A donor in a prolate valley and a magnetic field

The masses along x, y and z are 1, 1 and 10. In effective atomic units H = ½(p_x + A_x)² + ½(p_y + A_y)² + 0.05p_z² − 1/r, with A = 0.25(−y, x, 0) for a field B = 0.5. Enclose E, the lowest level with L_z = m = −2 and even parity under z → −z, in the 3D continuum.

Bounds are rounded outwards (lower ones down, upper ones up). Gaps and percentages come from the printed numbers.

Without the attraction the spectrum starts at E₀ = 0.25, the lowest Landau level.

Lowering every inverse mass to 0.1 and dropping the harmonic term leaves a Coulomb level with n = 3, so E ≥ −1/(2·0.1·3²) − 0.5 ≥ −1.0556. The kinetic energy contains 0.05(p_x² + p_y² + p_z²) and 0.45(p_x² + p_y²). Each can take part of the charge, as a Coulomb problem in 3 and 2 dimensions with n ≥ 3 and 5/2. Shares in the ratio 0.9 : 5.625 give E ≥ −1/13.05 − 0.5 ≥ −0.5767. From above, the trial function r² e^(−λr) with nℓ = 3d has ⟨H⟩ = (61/140)λ² − (1/3)λ − 0.5 + 0.375/λ², and λ = 1.1 gives E ≤ −0.0295.

To prove E ≥ ε, show that H − ε has no negative eigenvalue. For a share t of the kinetic energy, write H − ε = [t(p² + λ²)/2 − 1/r] + W. The bracket is diagonal in the Sturmians, which are Coulomb functions with the common exponent λ and ⟨1/r⟩ = 1. Its entries are tλn − 1, with n = radial nodes + ℓ + 1, so only the first few are negative. W is a sum of squares ‖Xψ‖². Projecting each Xψ on a few Sturmians can only lower it, and leaves a finite matrix (Bazley–Fox).

Take t = 0.1, λ = 2.3 and ε = −0.0896, so that W = 0.45|p_x − ip_y − 0.25i(x − iy)|² + 0.003125(x² + y²) + 0.0001 in this sector, where |X|² means X†X. Drop the last term, which is positive. Let c₁ to c₈ be ψ's coefficients on (nℓ) = 3d, 4d, 5d, 5g, 6d, 6g, 7d, 7g. The bracket is nonnegative on all others, and on these it gives
  −0.31c₁² − 0.08c₂² + 0.15c₃² + 0.15c₄² + 0.38c₅² + 0.38c₆² + 0.61c₇² + 0.61c₈².
Projected on n ≤ 5, the term in |p_x − ip_y − 0.25i(x − iy)|² adds
  1.790(c₁ + 0.6159c₂ − 0.2313c₃ + 0.3478c₄ − 0.2264c₅ + 0.1307c₆ + 0.02191c₇ − 0.01276c₈)²
  + 1.157(c₂ + 0.5762c₃ − 0.1099c₄ − 0.7797c₅ + 0.4658c₆ + 0.06630c₇ − 0.03863c₈)².
The term in x² + y² adds
  0.009246(c₁ − (√6/2)c₂ + (√21/7)c₃ − (5√7/42)c₄ − (√14/28)c₅ + (√70/84)c₆)²
  + 0.01387(c₂ − (3√14/7)c₃ + (5√42/189)c₄ + (3√21/14)c₅ − 0.3524c₆ − (√21/21)c₇ + 0.1271c₈)²
  + 0.008013(c₃ − (31√6/52)c₅ + (3√6/13)c₇)²
  + 0.009275(c₄ − (7√10/26)c₆ + (2√55/65)c₈)²
  + 0.001867(c₅ − (2/3)c₇)²
  + 0.005977(c₆ − (√22/11)c₈)².
The sum has the diagonal 1.49, 1.78, 0.678, 0.391, 1.21, 0.676, 0.620, 0.614. Eliminating c₈ down to c₁ gives the pivots 0.614, 0.620, 0.672, 0.865, 0.390, 0.343, 0.469, 0.012. With no negative pivots, E ≥ −0.0896.

Now every square is projected on n ≤ N + 1. The upper bound is Rayleigh–Ritz's on n ≤ N, with its own λ, and both are checked in interval arithmetic.
N | functions | λ | t | lower | upper | gap/binding | seconds, given λ
3 | 1 | 2.3 | 0.099 | −0.133 | −0.029 | 0.33 | 0.1
4 | 2 | 2 | 0.099 | −0.085 | −0.055 | 0.094 | 0.1
5 | 4 | 2.1 | 0.099 | −0.0706 | −0.0641 | 0.020 | 0.1
7 | 9 | 2.1 | 0.099 | −0.069414 | −0.06862 | 0.0025 | 0.08
9 | 16 | 2.5 | 0.082 | −0.0693416 | −0.069289 | 1.6e-4 | 0.09
12 | 30 | 2.5 | 0.082 | −0.06933585 | −0.0693326 | 1.0e-5 | 0.1
16 | 56 | 3 | 0.06 | −0.069335353 | −0.069335301 | 1.6e-7 | 0.1
The binding energy obeys 0.319335301 ≤ E₀ − E ≤ 0.319335353, and relative gaps use its lower end. The earlier lower bounds fall short of the best upper one by 309% (heaviest mass), 159% (split charge) and 6.3% (the worked projection).

At N = 12 and ε = −0.06933585, W = 0.459|p_x − ip_y − 0.25i(x − iy)|² + 0.0025625(x² + y²) + 0.009p_z² + 0.00158585. Without the term in |p_x − ip_y − 0.25i(x − iy)|², the bound is −0.47; without x² + y², the bound is −0.095; without p_z², the bound is −0.0725.

Keeping only the lowest angular momenta (up to max ℓ + 1 in the projections), at N = 12 and the same λ, with t searched afresh:
max ℓ | its weight in ψ at N = 16 (uncertified) | lower | upper
2 | 0.9499 | −0.087 | −0.0629
4 | 0.0466 | −0.06987 | −0.06837
6 | 0.0032 | −0.069375 | −0.06919
8 | 2.5e-4 | −0.0693392 | −0.069316

The best Ritz function's moments (uncertified), with the first trial's in brackets, are ⟨1/r⟩ ≈ 0.355 (0.367), ⟨x² + y²⟩ ≈ 9.73 (9.92), ⟨z²⟩ ≈ 0.795 (1.65), ⟨p_x² + p_y²⟩ ≈ 0.932 (1.04) and ⟨p_z²⟩ ≈ 0.321 (0.173).

Varying B:
B | E₀ | binding at least | at most
0.15 | 0.075 | 0.19028 | 0.19030
0.35 | 0.175 | 0.27291 | 0.27292
0.5 | 0.25 | 0.31933 | 0.31934
0.7 | 0.35 | 0.37101 | 0.37102

The sector's lowest level of H + gp_z² is concave in g, and its slope is the mean ⟨p_z²⟩. So the chords between lower bounds at ±g and E ≤ −0.069335301 enclose that mean.
g | lower at g | lower at −g | mean ≥ | ≤
0.01 | −0.066314252 | −0.072769964 | 0.302 | 0.344
0.002 | −0.068702133 | −0.069984900 | 0.3165 | 0.3248
0.0002 | −0.069271314 | −0.069399556 | 0.3199 | 0.3213